Closed-form bounds for a C₂₂H₁₆ hydrocarbon with four hexagons in the Hubbard model

The molecule is C₂₂H₁₆, with the SMILES C=C1C=CC=C2C(=CC3=CC=CC=C3)C=C3C=CC=CC3=C12. Its 22 carbons, numbered in that order, have one π orbital each, and the 25 bonds are 1–2–…–14, 15–16–…–22, 2–22, 6–22, 7–15, 9–14 and 16–21. The Hamiltonian is H = −t Σ hᵢⱼ + U Σ nᵢ↑nᵢ↓, where hᵢⱼ = Σσ (c†ᵢσ cⱼσ + h.c.) hops along a bond. Here t = 1 and U = 4, so energies are in units of t.

We bracket E₀, the lowest energy of this finite lattice model with 22 π electrons, from the bond graph and its spectrum. Working figures are rounded, while bounds come from interval arithmetic.

Bounds are rounded outwards (lower ones down, upper ones up), and working figures to the nearest. Gaps and percentages come from the printed bounds, and a percentage after “at least” is rounded down.

The graph is bipartite, with the 11 atoms 1, 3, 5, 7, 9, 11, 13, 16, 18, 20 and 22 on one sublattice and 11 on the other, so by Lieb's theorem the ground state has spin 0. Its adjacency matrix A has no zero eigenvalues, and the eigenvalues are ±x, where y = x² solves y¹¹ − 25y¹⁰ + 265y⁹ − … − 4 = 0. So x = 2.5051, 2.1424, 1.9912, 1.7373, 1.3299, 1.2571, 1.2123, 1, 0.9125, 0.7025 and 0.0829. Dropping the repulsion gives E₀ ≥ −2Σx ≥ −29.747.

Langer and Mattis's bound splits H − 22 by spin, into two copies of Tσ + Σsᵢ(nᵢσ − ½), where Tσ is one spin's hopping and sᵢ = 2nᵢ,−σ − 1 = ±1 is conserved. With s the diagonal matrix of those signs, each is at least −½tr√(A² + 1 − (As + sA)). Changing sign on one sublattice reverses only the last term, so by concavity it can be dropped:
E₀ ≥ 22 − tr√(A² + 1) ≈ 22 − 2(2.6973 + 2.3643 + 2.2282 + 2.0045 + 1.6639 + 1.6063 + 1.5715 + 1.4142 + 1.3538 + 1.2221 + 1.0034) = −16.2590, and the certified bound is E₀ ≥ −16.260.

Counting closed walks avoids the eigenvalues. From tr A² = 50, Jensen's inequality gives E₀ ≥ 22 − 22√(25/11 + 1) ≥ −17.800. The graph has 25 bonds, 35 two-bond paths, 49 three-bond paths, seven three-armed stars and four 6-cycles, so tr A⁴ = 2×25 + 4×35 = 190 and tr A⁶ = 2×25 + 12×35 + 6×49 + 12×7 + 12×4 = 896. The Gauss rule with these moments of y = x² has nodes at the roots of 140y² − 851y + 725, 1.0247 and 5.0539, with weights 15.1855 and 6.8145. It can only overestimate √(y + 1), whose fourth derivative is negative, so E₀ ≥ −16.375, which recovers 93% of the 1.540 that Jensen lost.

For upper bounds, let the two spins fill the negative levels of −A with opposite staggered potentials ±Δ. At Δ = 1.5, with ω = √(x² + Δ²), each eigenvalue ±x contributes −x²/ω to the hopping energy and Δ/ω to the total staggered moment.

x | eigenvalues | ω | x²/ω | Δ/ω
2.5051 | 2 | 2.9199 | 2.1492 | 0.5137
2.1424 | 2 | 2.6153 | 1.7550 | 0.5735
1.9912 | 2 | 2.4930 | 1.5904 | 0.6017
1.7373 | 2 | 2.2953 | 1.3150 | 0.6535
1.3299 | 2 | 2.0047 | 0.8822 | 0.7482
1.2571 | 2 | 1.9571 | 0.8075 | 0.7664
1.2123 | 2 | 1.9286 | 0.7620 | 0.7778
1.0000 | 2 | 1.8028 | 0.5547 | 0.8320
0.9125 | 2 | 1.7557 | 0.4743 | 0.8544
0.7025 | 2 | 1.6564 | 0.2979 | 0.9056
0.0829 | 2 | 1.5023 | 0.0046 | 0.9985

The hopping energy is −21.1856, and the moment per atom is m = 0.74775. Each atom's double occupancy is (1 − mᵢ²)/4, and uneven moments only lower the total, so this spin-density wave's repulsion is at most 22(1 − m²) ≈ 9.6991, and E₀ ≤ −11.486. A self-consistent unrestricted determinant reaches −11.537, with |n↑ − n↓| = 0.88 (1), 0.78 (8, 15), 0.77 (3, 5, 10, 14, 17), 0.76 (4, 11, 12, 13, 18, 19, 20), 0.68 (6, 7, 21, 22) and 0.67 (2, 9, 16) on the atoms in brackets.

A product of singlets puts the six-electron ground state on the hexagons {2, 3, 4, 5, 6, 22}, {9, 10, 11, 12, 13, 14} and {16, 17, 18, 19, 20, 21} (at most −3.6687 each) and the two-electron one on 7–8 (2 − √8 = −0.8284), and leaves one electron on each of atoms 1 and 15. The other six bonds average to zero, so E₀ ≤ −11.834.

With the product of singlets, −16.260 ≤ E₀ ≤ −11.834, a gap of 37% of that state's binding energy from separate atoms. A matrix-product state of bond dimension 200 reaches −13.938, so at least 47% of that gap is on the upper side. Redoing the closed-form constructions at other U, with Δ retuned (to 0, the free determinant, for U ≤ 1), gives:

U | E₀ ≥ | ≤ spin-density wave | ≤ product of singlets | gap to the best of these
0.5 | −27.253 | −26.996 | −23.591 | 0.95%
1 | −25.091 | −24.246 | −21.364 | 3.5%
2 | −21.456 | −18.904 | −17.464 | 13%
8 | −10.533 | −6.107 | −6.616 | 59%
16 | −5.925 | −3.106 | −3.427 | 73%